Three electrons on a ring with a barrier

Three electrons (ħ = m = 1) move in the continuum on a ring of circumference 12, with −6 ≤ x ≤ 6, in the potential v(x) = 0.2χ[−0.25, 0.25], where χ is 1 on its interval and 0 elsewhere. They have the softened Coulomb repulsion w(r) = 1/√(r² + 0.25) along the chord r = (12/π)|sin(πΔx/12)|. E is the lowest doublet without flux. What does a flux Φ of half a quantum do?

Bounds, including those on w and one-electron levels, are rounded outwards (lower ones down, upper ones up). Gaps come from the printed numbers.

The lowest one-electron levels are:
Φ | orbital | free wavenumber | energy to first order in v | certified at least
0 | 1 | 0 | 0 + 0.008 | 0.006
0 | 2, 3 | ±(1/6)π | 0.137 + 0.008 ± 0.008 | 0.137, 0.153
0 | 4, 5 | ±(1/3)π | 0.548 + 0.008 ± 0.008 | 0.548, 0.564
½ | 1, 2 | ±(1/12)π | 0.034 + 0.008 ± 0.008 | 0.034, 0.049
½ | 3, 4 | ±(1/4)π | 0.308 + 0.008 ± 0.008 | 0.308, 0.324
Dropping w gives E ≥ 2 × 0.006 + 0.137 = 0.149, and w ≥ w(12/π) ≥ 0.259 for each of three pairs raises that to 0.926.

A preliminary trial state gives E ≤ 1.36. Bazley's inequality w ≥ P[P(w + c)⁻¹P]⁻¹P − c holds for any projection P and shift c > 0. If P keeps the orbital products with energy under the cutoff 1.36 + 3c, all others stay at or above 1.36, and a finite matrix gives the bound. Projected singly, the pairs in the orbitals (1,1,2), even or odd under exchange, would trade means for harmonic means:
pair | number | ⟨w⟩ | 1/⟨1/(w + 0.3)⟩ − 0.3
(1,1) even | 1 | 0.574 | 0.442
(1,2) odd | 1.5 | 0.571 − 0.248 ≈ 0.323 | 0.310
(1,2) even | 0.5 | 0.571 + 0.248 ≈ 0.819 | 0.639
First order is about 0.149 + 0.574 + 1.5 × 0.323 + 0.5 × 0.819 ≈ 1.617. The cutoff 2.26 keeps 84 doublets and gives 1.353. The best trial state's main configurations in the first eight orbitals have these uncertified weights.
orbitals | energy | in that matrix's lowest state | in the best trial state
(1,1,2) | 2 × 0.006 + 0.137 = 0.149 | 0.7071 | 0.6985
(2,3,3) | 0.137 + 2 × 0.153 = 0.443 | 0.1576 | 0.1592
(1,2,5) | 0.006 + 0.137 + 0.564 = 0.707 | 0.0542 | 0.0560
(1,3,4) | 0.006 + 0.153 + 0.548 = 0.707 | 0.0537 | 0.0556
(1,2,3) | 0.006 + 0.137 + 0.153 = 0.296 | 0.0097 | 0.0097
(3,4,5) | 0.153 + 0.548 + 0.564 = 1.265 | 0.0047 | 0.0055
(2,4,4) | 0.137 + 2 × 0.548 = 1.233 | 0.0038 | 0.0045
all others | – | 0.0092 | 0.0110

Rayleigh–Ritz gives upper bounds, and gaps are relative to w's effect, 1.21.
c | cutoff | states | lower | upper | gap | time
0.3 | 2.26 | 84 | 1.3535 | 1.3581 | 0.38% | 60 ms
1 | 4.36 | 244 | 1.3558 | 1.3570 | 0.099% | 0.10 s
3 | 10.36 | 922 | 1.35654 | 1.35665 | 0.0091% | 0.74 s
So 1.35654 ≤ E ≤ 1.35665. The trial state has ⟨Σw⟩ ≈ 1.07 and largest natural occupations 1.537, 0.937, 0.392, 0.071.

The same method encloses the other states.
state | bound without w | main orbitals and weight | lower | upper | minus E
lowest quartet at Φ = 0 | 0.296 | (1,2,3), 98% | 1.3432451 | 1.3432514 | [−0.0134049, −0.0132886]
lowest doublet at Φ = ½ | 0.117 | (1,1,2), 69% | 1.32343 | 1.32354 | [−0.03322, −0.03300]
lowest quartet at Φ = ½ | 0.391 | (1,2,3), 98% | 1.4358208 | 1.4358266 | [0.0791708, 0.0792866]
The flux lowers the ground state by between 0.0197051 and 0.0198214. The ground state is a quartet at Φ = 0 and a doublet at Φ = ½.

Other repulsions give:
w | ground state at Φ = 0 | at Φ = ½ | shift
0.1/√(r² + 0.25) | doublet [0.29372, 0.29379] | doublet [0.26098, 0.26105] | [−0.03281, −0.03267]
0.25/√(r² + 0.25) | doublet [0.49361, 0.49383] | doublet [0.46122, 0.46144] | [−0.03261, −0.03217]
0.5/√(r² + 0.25) | doublet [0.79959, 0.79998] | doublet [0.76708, 0.76746] | [−0.03290, −0.03213]
1.5/√(r² + 0.25) | quartet [1.85189, 1.85199] | doublet [1.84723, 1.84743] | [−0.00476, −0.00446]